Hydrogen near a hard hyperbolic hollow

Let r₁ and r₂ be the distances from z = −1 and z = 1 on the axis. An electron is kept to r₁ − r₂ > 1.6, with ψ = 0 on the boundary and H = −½∇² − 1/r₂, in atomic units. Enclose E, the lowest level with L_z = 1, in the 3D continuum.

Bounds are rounded outwards (lower ones down, upper ones up), as are the least and greatest ratios before they are added. Gaps come from the printed numbers.

Removing the wall gives E ≥ −1/8.

With ξ, η = (r₁ ± r₂)/2 and ψ = (x + iy) f(ξ)g(η), 2r₁r₂(H − ε)ψ/ψ = α(ξ) + β(η), where
  αf = (1 − ξ²)f″ − 4ξf′ − (2εξ² + 2ξ)f,
  βg = (η² − 1)g″ + 4ηg′ + (2εη² − 2η)g.
For positive f and g that vanish at the wall, min α + min β ≥ 0 proves E ≥ ε, and max α + max β ≤ 0 proves E ≤ ε, since (H − ε)ψ/ψ then has one sign (Barta). Write ε = −p²/2. Put t = (ξ − 1)/(ξ + 1) in f and η = 1 − 0.2t in g, with derivatives in t from now on. The form f = e^(−pξ)(ξ + 1)^σ u(t), with σ = 1/p − 2, keeps α bounded. When a quotient's numerator and denominator are expanded in t^j(1 − t)^(n − j), it is a weighted mean of the ratios of their coefficients.

At p = 0.16:
  αu = −(t − 2t² + t³)u″ − (2 + 5.86t − 8.5t²)u′ − (9.8344 + 22.3125t)u,
  u = 1 + 10t + 12t²,
  α = (−29.8344 − 251.2565t − 348.7778t² − 87.75t³)/(1 + 10t + 12t²),
  with ratios −29.8344/1 ≈ −29.834, −340.7597/13 ≈ −26.212, −940.794/35 ≈ −26.880, −717.6187/23 ≈ −31.201.
  βg = −(10t − t²)g″ − (20 − 4t)g′ − (2.0256 − 0.41024t + 0.001024t²)g, and a finite β needs g″(1) = −(16/9)g′(1),
  g = (1 − t)(39 − 27t + 7t² − t³) = 39 − 66t + 34t² − 8t³ + t⁴,
  β = (1241.0016 − 913.30944t + 290.704384t² − 23.075072t³ − 0.417408t⁴ + 0.001024t⁵)/(39 − 27t + 7t² − t³),
  with ratios 1241.0016/39 ≈ 31.821, 5291.69856/168 ≈ 31.498, 9047.482624/289 ≈ 31.306, 7779.19744/248 ≈ 31.368, 3377.31584/106 ≈ 31.861, 594.905088/18 ≈ 33.050.
Since −31.21 + 31.30 > 0, E ≥ −0.012800.

At p = 0.157:
  24649αu = −(24649t − 49298t² + 24649t³)u″ − (49298 + 150626.428t − 215404t²)u′ − (248614.854799 + 578298t)u,
  u = 1 + 11t + 25t² + 15t³ + 3t⁴,
  α = (−790892.854799 − 8667302.110789t − 19710446.769975t² − 12469232.081985t³ − 1978333.700397t⁴ − 37410t⁵)/[24649(1 + 11t + 25t² + 15t³ + 3t⁴)],
  with ratios −790892.854799/24649 ≈ −32.086, −12621766.384784/394384 ≈ −32.004, −62288583.761121/1947271 ≈ −31.988, −131513313.604634/4091734 ≈ −32.141, −124671810.891443/3869893 ≈ −32.216, −43653617.517945/1355695 ≈ −32.200.
  βg = −(10t − t²)g″ − (20 − 4t)g′ − (2.024649 − 0.4098596t + 0.00098596t²)g,
  g = (1 − t)(39 − 26t + 5t²) = 39 − 65t + 31t² − 5t³,
  β = (1221.038689 − 751.3746016t + 69.18195296t² + 2.07493296t³ − 0.0049298t⁴)/(39 − 26t + 5t²),
  with ratios 1221.038689/39 ≈ 31.309, 4132.7801544/130 ≈ 31.791, 5141.29028216/161 ≈ 31.933, 2770.46979008/88 ≈ 31.483, 540.91604352/18 ≈ 30.051.
Since −31.98 + 31.94 < 0, E ≤ −0.012324.

Polynomials fitted to flatten α and β do better, and are checked exactly. Numerical solutions guide the fits and each ε. The ranges are taken at ε ≈ E, and gaps are relative to the free level's binding 1/8.
degree | range of α | range of β | lower | upper | relative gap | seconds
2 | 1.9 | 18 | −0.0147 | −0.0079 | 0.054 | 0.1
3 | 0.083 | 0.82 | −0.01274 | −0.01242 | 0.0026 | 0.09
4 | 3.6e-4 | 0.014 | −0.0125369 | −0.0125316 | 4.2e-5 | 0.1
6 | 5.1e-9 | 4.7e-7 | −0.01253409759 | −0.01253409742 | 1.4e-9 | 0.1
α and β approach the separation constants −31.58 and 31.58 (uncertified).

Scaling the wall and both foci together:
nucleus's z | lower | upper
0.7 | −0.01235 | −0.01234
0.9 | −0.01247 | −0.01246
1 | −0.01254 | −0.01253
1.4 | −0.01281 | −0.01280